# Ruling out fractional charges with products of consecutive integers: two C–H σ bonds and one C–Se σ bond of methaneselenol

Methaneselenol (CH₄Se, SMILES C[SeH]). Bond lengths in Å: C–Se 1.96; C–H4, C–H5 1.09. We keep 6 electrons in 6 atom-centred combinations of RHF/def2-SVP orbitals, and freeze the other 38. They are 1 = sp(C→H4), 2 = s(H4), 3 = sp(C→Se), 4 = sp(Se→C), 5 = sp(C→H5), 6 = s(H5). Only h_pp and the Coulomb integrals (pp|qq) are kept, with the mean field of the other repulsion integrals included in h.

H = Σ h_pq E_pq + ½ Σ (pq|rs) (E_pq E_rs − δ_qr E_ps), where E_pq = a†_p↑ a_q↑ + a†_p↓ a_q↓. It is defined by these rounded integrals, in millihartree, with h_pq = h_qp and (pq|rs) = (qp|rs) = (rs|pq). Any others are zero.
h11 = −2964, h22 = −2127, h33 = −2942, h44 = −1865, h55 = −2962, h66 = −2120
(11|11) = 788, (11|22) = 496, (11|33) = 615, (11|44) = 300, (11|55) = 643, (11|66) = 377, (22|22) = 803, (22|33) = 368, (22|44) = 229, (22|55) = 377, (22|66) = 263, (33|33) = 725, (33|44) = 377, (33|55) = 614, (33|66) = 367, (44|44) = 510, (44|55) = 297, (44|66) = 225, (55|55) = 794, (55|66) = 498, (66|66) = 802

Proved bounds with decimals are rounded down, and the gaps between bounds come from the printed numbers. Means, estimates and other approximate numbers below are rounded one at a time, so a list of them can miss its exact total in the last digit, and one that shows as zero may just be small. The bounds and gains that are used to compare choices come from unrounded coefficients, so a proof with rounded ones can differ from them. Choices that are combined are tuned again together, so their gains do not simply add.

With no hopping, H depends only on the occupations n_p, which are 0, 1 or 2 and add up to 6:
H = Σ h_pp n_p + ½ Σ (pp|pp) n_p (n_p − 1) + Σ_{p<q} (pp|qq) n_p n_q.
Its lowest value E belongs to the best way of assigning whole electrons to the atoms' orbitals. Finding that is hard in general, and a lower bound that is to stay tight as a real molecule's bonds are pulled apart has to solve a problem of this type. The aim is to prove which assignment is best without listing them all.

## Letting the occupations be any real numbers

Eliminate n6 with the total, and complete the square in each of the others. The weights are all positive, and the constant that is left gives E ≥ −8995.4. All the squares vanish when every orbital has the same potential, as in electronegativity equalization, which happens at
n ≈ (0.96, 0.76, 1.47, 1.10, 0.96, 0.76).

## A good assignment

Rounding these so as to keep their total gives the occupations 111111, with the energy −8934. Now try moving one electron at a time.
From 111111, the best moves change the energy by 42 for 1 → 3, 145 for 5 → 1, 43 for 5 → 3 and 147 for 6 → 3. None of them lowers it, so E ≤ −8934.

## Using that they are integers

Any sum q of occupations, with signs, is an integer, so (q − k)(q − k − 1) ≥ 0 for every integer k. Products of any two of the n_p and 2 − n_p are nonnegative too. We may subtract positive multiples of these from H, so long as its quadratic part stays positive, and complete the squares again. A product can help only if it is negative where the bound is now reached. And if the proof is to be exact, the product must be zero for the best assignment.

So in each round we use the unrounded occupations to evaluate (q − k)(q − k − 1) for every short sum q, with the k that makes it lowest, and every product of two of the n_p and 2 − n_p. Each table below has up to ten of the negative ones, picked to favour those that are short, strongly negative, and zero for our assignment. Rounding their tuned multiples can make the quadratic part negative, so we try five choices of safety margin and number of decimals, and keep the first whose bound rounds up to the highest integer.

## Round 1

With sums of up to four occupations, there are 302 products to choose from.

| product | its value there | gain, if it alone is added (computed) |
| --- | --- | --- |
| (n3 − 1)(n3 − 2) | −0.25 | 17 |
| n2 (n2 − 1) | −0.18 | 15 |
| n6 (n6 − 1) | −0.18 | 15 |
| (n1 + n3 − 2)(n1 + n3 − 3) | −0.25 | 13 |
| (n1 − n3 + 1)(n1 − n3) | −0.25 | 7 |
| (n2 + n6 − 1)(n2 + n6 − 2) | −0.25 | 36 |
| (n3 + n4 − 2)(n3 + n4 − 3) | −0.25 | 19 |
| (n3 + n5 − 2)(n3 + n5 − 3) | −0.24 | 12 |
| (n3 − n5)(n3 − n5 − 1) | −0.25 | 7 |
| (n5 + n6 − 1)(n5 + n6 − 2) | −0.20 | 9 |

Each of these is zero for 111111.

Tuning all the multiples together, and leaving out those that add little, subtract
145 n2 (n2 − 1) + 93 n6 (n6 − 1) + 46(n3 + n4 − 2)(n3 + n4 − 3) + 54(n3 + n5 − 2)(n3 + n5 − 3) + 56(n5 + n6 − 1)(n5 + n6 − 2)
Completing the squares exactly then gives E ≥ −8934.5.

## Result

Every assignment has an integer energy, so the bound can be rounded up. That proves that E = −8934 exactly for this Hamiltonian, and that no assignment is better than 111111. Letting the occupations be any real numbers made the first bound too low by about 61 millihartree.

# The same method for two C–H σ bonds and one C–Se σ bond of methaneselenol with its C–H5 bond stretched to 1.25 Å

Methaneselenol (CH₄Se, SMILES C[SeH]), with its C–H5 bond stretched from 1.09 to 1.25 Å. Bond lengths in Å: C–Se 1.96; C–H4 1.09. We keep 6 electrons in 6 atom-centred combinations of RHF/def2-SVP orbitals, and freeze the other 38. They are 1 = sp(C→H4), 2 = s(H4), 3 = sp(C→Se), 4 = sp(Se→C), 5 = sp(C→H5), 6 = s(H5). Only h_pp and the Coulomb integrals (pp|qq) are kept, with the mean field of the other repulsion integrals included in h.

H = Σ h_pq E_pq + ½ Σ (pq|rs) (E_pq E_rs − δ_qr E_ps), where E_pq = a†_p↑ a_q↑ + a†_p↓ a_q↓. It is defined by these rounded integrals, in millihartree, with h_pq = h_qp and (pq|rs) = (qp|rs) = (rs|pq). Any others are zero.
h11 = −2925, h22 = −2111, h33 = −2903, h44 = −1852, h55 = −2884, h66 = −2038
(11|11) = 793, (11|22) = 498, (11|33) = 614, (11|44) = 299, (11|55) = 629, (11|66) = 347, (22|22) = 803, (22|33) = 368, (22|44) = 229, (22|55) = 373, (22|66) = 249, (33|33) = 729, (33|44) = 378, (33|55) = 601, (33|66) = 339, (44|44) = 509, (44|55) = 295, (44|66) = 215, (55|55) = 758, (55|66) = 454, (66|66) = 766

With no hopping, H depends only on the occupations n_p, which are 0, 1 or 2 and add up to 6:
H = Σ h_pp n_p + ½ Σ (pp|pp) n_p (n_p − 1) + Σ_{p<q} (pp|qq) n_p n_q.
Its lowest value E belongs to the best way of assigning whole electrons to the atoms' orbitals.

## Letting the occupations be any real numbers

Eliminate n6 with the total, and complete the square in each of the others. The weights are all positive, and the constant that is left gives E ≥ −8872.3. All the squares vanish when every orbital has the same potential, as in electronegativity equalization, which happens at
n ≈ (0.96, 0.74, 1.42, 1.07, 0.95, 0.86).

## A good assignment

Rounding these so as to keep their total gives the occupations 111111, with the energy −8825. Now try moving one electron at a time.
From 111111, the best moves change the energy by 50 for 1 → 3, 135 for 1 → 5, 151 for 2 → 1 and 57 for 5 → 3. None of them lowers it, so E ≤ −8825.

## Round 1

With sums of up to four occupations, there are 302 products to choose from.

| product | its value there | gain, if it alone is added (computed) |
| --- | --- | --- |
| (n3 − 1)(n3 − 2) | −0.24 | 14 |
| n2 (n2 − 1) | −0.19 | 17 |
| n6 (n6 − 1) | −0.12 | 5 |
| (n1 + n3 − 2)(n1 + n3 − 3) | −0.24 | 10 |
| (n1 − n3 + 1)(n1 − n3) | −0.25 | 6 |
| (n2 + n6 − 1)(n2 + n6 − 2) | −0.24 | 25 |
| (n3 + n4 − 2)(n3 + n4 − 3) | −0.25 | 25 |
| (n3 + n5 − 2)(n3 + n5 − 3) | −0.23 | 10 |
| (n3 − n5)(n3 − n5 − 1) | −0.25 | 7 |
| (n3 − n6)(n3 − n6 − 1) | −0.25 | 13 |

Each of these is zero for 111111.

Tuning all the multiples together, and leaving out those that add little, subtract
58 n2 (n2 − 1) + 23(n1 + n3 − 2)(n1 + n3 − 3) + 68(n2 + n6 − 1)(n2 + n6 − 2) + 63(n3 + n4 − 2)(n3 + n4 − 3) + 34(n3 + n5 − 2)(n3 + n5 − 3)
Completing the squares exactly then gives E ≥ −8825.1.

## Result

Every assignment has an integer energy, so the bound can be rounded up. That proves that E = −8825 exactly for this Hamiltonian, and that no assignment is better than 111111. Letting the occupations be any real numbers made the first bound too low by about 47 millihartree.

# The same method for two C–H σ bonds and one C–Se σ bond of methaneselenol with its C–H5 bond stretched to 1.95 Å

Methaneselenol (CH₄Se, SMILES C[SeH]), with its C–H5 bond stretched from 1.09 to 1.95 Å. Bond lengths in Å: C–Se 1.96; C–H4 1.09. We keep 6 electrons in 6 atom-centred combinations of RHF/def2-SVP orbitals, and freeze the other 38. They are 1 = sp(C→H4), 2 = s(H4), 3 = sp(C→Se), 4 = sp(Se→C), 5 = sp(C→H5), 6 = s(H5). Only h_pp and the Coulomb integrals (pp|qq) are kept, with the mean field of the other repulsion integrals included in h.

H = Σ h_pq E_pq + ½ Σ (pq|rs) (E_pq E_rs − δ_qr E_ps), where E_pq = a†_p↑ a_q↑ + a†_p↓ a_q↓. It is defined by these rounded integrals, in millihartree, with h_pq = h_qp and (pq|rs) = (qp|rs) = (rs|pq). Any others are zero.
h11 = −2801, h22 = −2050, h33 = −2781, h44 = −1807, h55 = −2590, h66 = −1692
(11|11) = 806, (11|22) = 502, (11|33) = 611, (11|44) = 296, (11|55) = 587, (11|66) = 257, (22|22) = 804, (22|33) = 364, (22|44) = 228, (22|55) = 361, (22|66) = 201, (33|33) = 742, (33|44) = 379, (33|55) = 559, (33|66) = 254, (44|44) = 507, (44|55) = 287, (44|66) = 181, (55|55) = 630, (55|66) = 315, (66|66) = 640

With no hopping, H depends only on the occupations n_p, which are 0, 1 or 2 and add up to 6:
H = Σ h_pp n_p + ½ Σ (pp|pp) n_p (n_p − 1) + Σ_{p<q} (pp|qq) n_p n_q.
Its lowest value E belongs to the best way of assigning whole electrons to the atoms' orbitals.

## Letting the occupations be any real numbers

Eliminate n6 with the total, and complete the square in each of the others. The weights are all positive, and the constant that is left gives E ≥ −8379.9. All the squares vanish when every orbital has the same potential, as in electronegativity equalization, which happens at
n ≈ (0.99, 0.70, 1.39, 1.01, 0.85, 1.06).

## A good assignment

Rounding these so as to keep their total gives the occupations 111111, with the energy −8339. Now try moving one electron at a time.
From 111111, the best moves change the energy by 65 for 1 → 3, 110 for 1 → 5, 150 for 2 → 1 and 50 for 5 → 3. None of them lowers it, so E ≤ −8339.

## Round 1

With sums of up to four occupations, there are 302 products to choose from.

| product | its value there | gain, if it alone is added (computed) |
| --- | --- | --- |
| (n3 − 1)(n3 − 2) | −0.24 | 13 |
| n2 (n2 − 1) | −0.21 | 22 |
| n5 (n5 − 1) | −0.13 | 1 |
| (n1 + n2 − 1)(n1 + n2 − 2) | −0.21 | 10 |
| (n1 + n3 − 2)(n1 + n3 − 3) | −0.23 | 10 |
| (n1 − n3 + 1)(n1 − n3) | −0.24 | 5 |
| (n2 + n5 − 1)(n2 + n5 − 2) | −0.25 | 11 |
| (n3 + n4 − 2)(n3 + n4 − 3) | −0.24 | 16 |
| (n3 + n6 − 2)(n3 + n6 − 3) | −0.25 | 12 |
| (n3 − n5)(n3 − n5 − 1) | −0.25 | 6 |

Each of these is zero for 111111.

Tuning all the multiples together, and leaving out those that add little, subtract
60(n3 − 1)(n3 − 2) + 152 n2 (n2 − 1) + 21(n1 + n2 − 1)(n1 + n2 − 2) + 17(n3 + n4 − 2)(n3 + n4 − 3)
Completing the squares exactly then gives E ≥ −8339.1.

## Result

Every assignment has an integer energy, so the bound can be rounded up. That proves that E = −8339 exactly for this Hamiltonian, and that no assignment is better than 111111. Letting the occupations be any real numbers made the first bound too low by about 41 millihartree.

# The same method for 7 electrons in 6 orbitals of the radical cation of cyclobutanone with its C5–H11 bond stretched to 1.20 Å

C₄H₆O⁺, the radical cation of cyclobutanone (SMILES O=C1CCC1, with its heavy atoms numbered from the left), with its C5–H11 bond stretched from 1.09 to 1.20 Å. Bond lengths in Å: C2–C5 1.53. We keep 7 electrons in 6 atom-centred combinations of ROHF/6-31G orbitals of the doublet, and freeze the other 30. They are 1 = sp(O), 2 = sp(C2→C5), 3 = sp(C5→C2), 4 = sp(C5→H11), 5 = s(H11), 6 = p(O). Only h_pp and the Coulomb integrals (pp|qq) are kept, with the mean field of the other repulsion integrals included in h.

H = Σ h_pq E_pq + ½ Σ (pq|rs) (E_pq E_rs − δ_qr E_ps), where E_pq = a†_p↑ a_q↑ + a†_p↓ a_q↓. It is defined by these rounded integrals, in millihartree, with h_pq = h_qp and (pq|rs) = (qp|rs) = (rs|pq). Any others are zero.
h11 = −3700, h22 = −2984, h33 = −2786, h44 = −2754, h55 = −2151, h66 = −3346
(11|11) = 912, (11|22) = 320, (11|33) = 207, (11|44) = 187, (11|55) = 164, (11|66) = 706, (22|22) = 829, (22|33) = 478, (22|44) = 374, (22|55) = 258, (22|66) = 368, (33|33) = 766, (33|44) = 642, (33|55) = 360, (33|66) = 237, (44|44) = 770, (44|55) = 464, (44|66) = 210, (55|55) = 793, (55|66) = 177, (66|66) = 713

With no hopping, H depends only on the occupations n_p, which are 0, 1 or 2 and add up to 7:
H = Σ h_pp n_p + ½ Σ (pp|pp) n_p (n_p − 1) + Σ_{p<q} (pp|qq) n_p n_q.
Its lowest value E belongs to the best way of assigning whole electrons to the atoms' orbitals.

## Letting the occupations be any real numbers

Eliminate n6 with the total, and complete the square in each of the others. The weights are all positive, and the constant that is left gives E ≥ −13930.3. All the squares vanish when every orbital has the same potential, as in electronegativity equalization, which happens at
n ≈ (2.77, 1.20, 0.55, 1.34, 0.59, 0.55).

## A good assignment

Rounding these so as to keep their total gives the occupations 211111, with the energy −13773. Now try moving one electron at a time.
From 211111, the best moves change the energy by 140 for 3 → 2, 93 for 3 → 4, 159 for 4 → 3 and 158 for 5 → 6. None of them lowers it, so E ≤ −13773.

## Round 1

With sums of up to four occupations, there are 302 products to choose from.

| product | its value there | gain, if it alone is added (computed) |
| --- | --- | --- |
| (2 − n1)(2 − n3) | −1.11 | 62 |
| (n1 − 2)(n1 − 3) | −0.18 | 6 |
| (n2 − 1)(n2 − 2) | −0.16 | 9 |
| (n4 − 1)(n4 − 2) | −0.22 | 11 |
| n1 (2 − n1) | −2.12 | 62 |
| n3 (n3 − 1) | −0.25 | 19 |
| n5 (n5 − 1) | −0.24 | 46 |
| n6 (n6 − 1) | −0.25 | 15 |
| (n1 + n5 − 3)(n1 + n5 − 4) | −0.23 | 10 |
| (n2 + n4 − 2)(n2 + n4 − 3) | −0.25 | 13 |

Each of these is zero for 211111.

Tuning all the multiples together, and leaving out those that add little, subtract
79 n1 (2 − n1) + 74 n3 (n3 − 1) + 209 n5 (n5 − 1)
Completing the squares exactly then gives E ≥ −13810.1.

## Round 2

With the best multiples, the squares now vanish at n ≈ (2.00, 1.00, 1.00, 0.74, 1.00, 1.26).

| product | its value there | gain, if it alone is added (computed) |
| --- | --- | --- |
| (n6 − 1)(n6 − 2) | −0.19 | 20 |
| n4 (n4 − 1) | −0.19 | 3 |
| (n1 + n4 − 2)(n1 + n4 − 3) | −0.19 | 3 |
| (n1 + n6 − 3)(n1 + n6 − 4) | −0.19 | 24 |
| (n2 + n4 − 1)(n2 + n4 − 2) | −0.19 | 2 |
| (n2 + n6 − 2)(n2 + n6 − 3) | −0.19 | 16 |
| (n3 + n4 − 1)(n3 + n4 − 2) | −0.19 | 13 |
| (n3 + n6 − 2)(n3 + n6 − 3) | −0.19 | 2 |
| (n4 + n5 − 1)(n4 + n5 − 2) | −0.19 | 4 |
| (n4 − n6 + 1)(n4 − n6) | −0.25 | 5 |

Each of these is zero for 211111.

Tuning all the multiples together, and leaving out those that add little, subtract in all
129 n1 (2 − n1) + 33 n3 (n3 − 1) + 190 n5 (n5 − 1) + 134(n1 + n6 − 3)(n1 + n6 − 4) + 94(n2 + n6 − 2)(n2 + n6 − 3) + 52(n3 + n4 − 1)(n3 + n4 − 2)
Completing the squares exactly then gives E ≥ −13773.3.

## Result

Every assignment has an integer energy, so the bound can be rounded up. That proves that E = −13773 exactly for this Hamiltonian, and that no assignment is better than 211111. Letting the occupations be any real numbers made the first bound too low by about 157 millihartree.

# The same method for 7 electrons in 6 orbitals of the radical cation of cyclobutanone with its C5–H11 bond stretched to 1.60 Å

C₄H₆O⁺, the radical cation of cyclobutanone (SMILES O=C1CCC1, with its heavy atoms numbered from the left), with its C5–H11 bond stretched from 1.09 to 1.60 Å. Bond lengths in Å: C2–C5 1.53. We keep 7 electrons in 6 atom-centred combinations of ROHF/6-31G orbitals of the doublet, and freeze the other 30. They are 1 = sp(O), 2 = sp(C2→C5), 3 = sp(C5→C2), 4 = sp(C5→H11), 5 = s(H11), 6 = p(O). Only h_pp and the Coulomb integrals (pp|qq) are kept, with the mean field of the other repulsion integrals included in h.

H = Σ h_pq E_pq + ½ Σ (pq|rs) (E_pq E_rs − δ_qr E_ps), where E_pq = a†_p↑ a_q↑ + a†_p↓ a_q↓. It is defined by these rounded integrals, in millihartree, with h_pq = h_qp and (pq|rs) = (qp|rs) = (rs|pq). Any others are zero.
h11 = −3690, h22 = −2949, h33 = −2700, h44 = −2626, h55 = −2009, h66 = −3336
(11|11) = 912, (11|22) = 320, (11|33) = 208, (11|44) = 187, (11|55) = 156, (11|66) = 707, (22|22) = 828, (22|33) = 479, (22|44) = 368, (22|55) = 231, (22|66) = 367, (33|33) = 770, (33|44) = 608, (33|55) = 301, (33|66) = 237, (44|44) = 693, (44|55) = 378, (44|66) = 210, (55|55) = 707, (55|66) = 166, (66|66) = 716

With no hopping, H depends only on the occupations n_p, which are 0, 1 or 2 and add up to 7:
H = Σ h_pp n_p + ½ Σ (pp|pp) n_p (n_p − 1) + Σ_{p<q} (pp|qq) n_p n_q.
Its lowest value E belongs to the best way of assigning whole electrons to the atoms' orbitals.

## Letting the occupations be any real numbers

Eliminate n6 with the total, and complete the square in each of the others. The weights are all positive, and the constant that is left gives E ≥ −13720.2. All the squares vanish when every orbital has the same potential, as in electronegativity equalization, which happens at
n ≈ (2.75, 1.18, 0.48, 1.35, 0.71, 0.53).

## A good assignment

Rounding these so as to keep their total gives the occupations 211111, with the energy −13587. Now try moving one electron at a time.
From 211111, the best moves change the energy by 144 for 3 → 2, 56 for 3 → 4, 196 for 3 → 6 and 191 for 4 → 3. None of them lowers it, so E ≤ −13587.

## Round 1

With sums of up to four occupations, there are 302 products to choose from.

| product | its value there | gain, if it alone is added (computed) |
| --- | --- | --- |
| (2 − n1)(2 − n3) | −1.14 | 60 |
| (n1 − 2)(n1 − 3) | −0.19 | 6 |
| (n2 − 1)(n2 − 2) | −0.15 | 8 |
| (n4 − 1)(n4 − 2) | −0.23 | 11 |
| n1 (2 − n1) | −2.07 | 60 |
| n3 (n3 − 1) | −0.25 | 23 |
| n5 (n5 − 1) | −0.21 | 24 |
| n6 (n6 − 1) | −0.25 | 17 |
| (n1 + n5 − 3)(n1 + n5 − 4) | −0.25 | 17 |
| (n2 + n4 − 2)(n2 + n4 − 3) | −0.25 | 14 |

Each of these is zero for 211111.

Tuning all the multiples together, and leaving out those that add little, subtract
78 n1 (2 − n1) + 92 n3 (n3 − 1) + 140 n5 (n5 − 1)
Completing the squares exactly then gives E ≥ −13616.9.

## Round 2

With the best multiples, the squares now vanish at n ≈ (2.00, 0.98, 1.00, 0.76, 1.00, 1.25).

| product | its value there | gain, if it alone is added (computed) |
| --- | --- | --- |
| (n6 − 1)(n6 − 2) | −0.19 | 20 |
| n4 (n4 − 1) | −0.18 | 1 |
| (n1 + n4 − 2)(n1 + n4 − 3) | −0.18 | 1 |
| (n1 + n6 − 3)(n1 + n6 − 4) | −0.19 | 22 |
| (n2 + n4 − 1)(n2 + n4 − 2) | −0.19 | 1 |
| (n2 + n6 − 2)(n2 + n6 − 3) | −0.18 | 14 |
| (n3 + n4 − 1)(n3 + n4 − 2) | −0.18 | 16 |
| (n3 + n6 − 2)(n3 + n6 − 3) | −0.19 | 1 |
| (n4 − n6 + 1)(n4 − n6) | −0.25 | 2 |
| (n5 + n6 − 2)(n5 + n6 − 3) | −0.19 | 10 |

Each of these is zero for 211111.

Tuning all the multiples together, and leaving out those that add little, subtract in all
80 n1 (2 − n1) + 68 n3 (n3 − 1) + 182 n5 (n5 − 1) + 134(n1 + n6 − 3)(n1 + n6 − 4) + 108(n3 + n4 − 1)(n3 + n4 − 2)
Completing the squares exactly then gives E ≥ −13587.1.

## Result

Every assignment has an integer energy, so the bound can be rounded up. That proves that E = −13587 exactly for this Hamiltonian, and that no assignment is better than 211111. Letting the occupations be any real numbers made the first bound too low by about 133 millihartree.

# The same method for 7 electrons in 6 orbitals of the radical cation of cyclobutanone with its C5–H11 bond stretched to 2.25 Å

C₄H₆O⁺, the radical cation of cyclobutanone (SMILES O=C1CCC1, with its heavy atoms numbered from the left), with its C5–H11 bond stretched from 1.09 to 2.25 Å. Bond lengths in Å: C2–C5 1.53. We keep 7 electrons in 6 atom-centred combinations of ROHF/6-31G orbitals of the doublet, and freeze the other 30. They are 1 = sp(O), 2 = sp(C2→C5), 3 = sp(C5→C2), 4 = sp(C5→H11), 5 = s(H11), 6 = p(O). Only h_pp and the Coulomb integrals (pp|qq) are kept, with the mean field of the other repulsion integrals included in h.

H = Σ h_pq E_pq + ½ Σ (pq|rs) (E_pq E_rs − δ_qr E_ps), where E_pq = a†_p↑ a_q↑ + a†_p↓ a_q↓. It is defined by these rounded integrals, in millihartree, with h_pq = h_qp and (pq|rs) = (qp|rs) = (rs|pq). Any others are zero.
h11 = −3673, h22 = −2905, h33 = −2607, h44 = −2490, h55 = −1782, h66 = −3313
(11|11) = 911, (11|22) = 320, (11|33) = 208, (11|44) = 189, (11|55) = 143, (11|66) = 705, (22|22) = 827, (22|33) = 479, (22|44) = 363, (22|55) = 195, (22|66) = 367, (33|33) = 771, (33|44) = 573, (33|55) = 235, (33|66) = 237, (44|44) = 617, (44|55) = 285, (44|66) = 211, (55|55) = 626, (55|66) = 151, (66|66) = 712

With no hopping, H depends only on the occupations n_p, which are 0, 1 or 2 and add up to 7:
H = Σ h_pp n_p + ½ Σ (pp|pp) n_p (n_p − 1) + Σ_{p<q} (pp|qq) n_p n_q.
Its lowest value E belongs to the best way of assigning whole electrons to the atoms' orbitals.

## Letting the occupations be any real numbers

Eliminate n6 with the total, and complete the square in each of the others. The weights are all positive, and the constant that is left gives E ≥ −13430.7. All the squares vanish when every orbital has the same potential, as in electronegativity equalization, which happens at
n ≈ (2.75, 1.16, 0.46, 1.36, 0.75, 0.51).

## A good assignment

Rounding these so as to keep their total gives the occupations 211111, with the energy −13306. Now try moving one electron at a time.
From 211111, the best moves change the energy by 154 for 3 → 2, 31 for 3 → 4, 205 for 3 → 6 and 211 for 4 → 3. None of them lowers it, so E ≤ −13306.

## Round 1

With sums of up to four occupations, there are 302 products to choose from.

| product | its value there | gain, if it alone is added (computed) |
| --- | --- | --- |
| (2 − n1)(2 − n3) | −1.16 | 60 |
| (n1 − 2)(n1 − 3) | −0.19 | 6 |
| (n2 − 1)(n2 − 2) | −0.13 | 6 |
| (n4 − 1)(n4 − 2) | −0.23 | 11 |
| n1 (2 − n1) | −2.07 | 60 |
| n3 (n3 − 1) | −0.25 | 22 |
| n5 (n5 − 1) | −0.19 | 18 |
| n6 (n6 − 1) | −0.25 | 18 |
| (n1 + n5 − 3)(n1 + n5 − 4) | −0.25 | 19 |
| (n2 + n4 − 2)(n2 + n4 − 3) | −0.25 | 14 |

Each of these is zero for 211111.

Tuning all the multiples together, and leaving out those that add little, subtract
78 n1 (2 − n1) + 100 n3 (n3 − 1) + 128 n5 (n5 − 1)
Completing the squares exactly then gives E ≥ −13330.8.

## Round 2

With the best multiples the quadratic part becomes flat in some directions, so the bound is now reached on a whole line or plane, and what matters is a product's mean over a distribution there. The distribution that the products so far can't rule out has means and variances of about
(2.00, 1.02, 0.77, 0.97, 1.00, 1.24) and (0.00, 0.01, 0.17, 0.13, 0.00, 0.00).

| product | its mean there | gain, if it alone is added (computed) |
| --- | --- | --- |
| (n6 − 1)(n6 − 2) | −0.18 | 16 |
| (n1 + n6 − 3)(n1 + n6 − 4) | −0.18 | 17 |
| (n1 − n6)(n1 − n6 − 1) | −0.18 | 7 |
| (n2 + n6 − 2)(n2 + n6 − 3) | −0.18 | 11 |
| (n2 − n6 + 1)(n2 − n6) | −0.16 | 1 |
| (n3 + n4 − 1)(n3 + n4 − 2) | −0.19 | 14 |
| (n5 + n6 − 2)(n5 + n6 − 3) | −0.18 | 9 |
| (n5 − n6 + 1)(n5 − n6) | −0.18 | 9 |
| (n1 + n3 + n4 − 3)(n1 + n3 + n4 − 4) | −0.19 | 11 |
| (n3 + n4 − n6)(n3 + n4 − n6 − 1) | −0.25 | 12 |

Each of these is zero for 211111.

Tuning all the multiples together, and leaving out those that add little, subtract in all
81 n1 (2 − n1) + 90 n3 (n3 − 1) + 130 n5 (n5 − 1) + 134(n1 + n6 − 3)(n1 + n6 − 4) + 76(n3 + n4 − 1)(n3 + n4 − 2)
Completing the squares exactly then gives E ≥ −13306.1.

## Result

Every assignment has an integer energy, so the bound can be rounded up. That proves that E = −13306 exactly for this Hamiltonian, and that no assignment is better than 211111. Letting the occupations be any real numbers made the first bound too low by about 125 millihartree.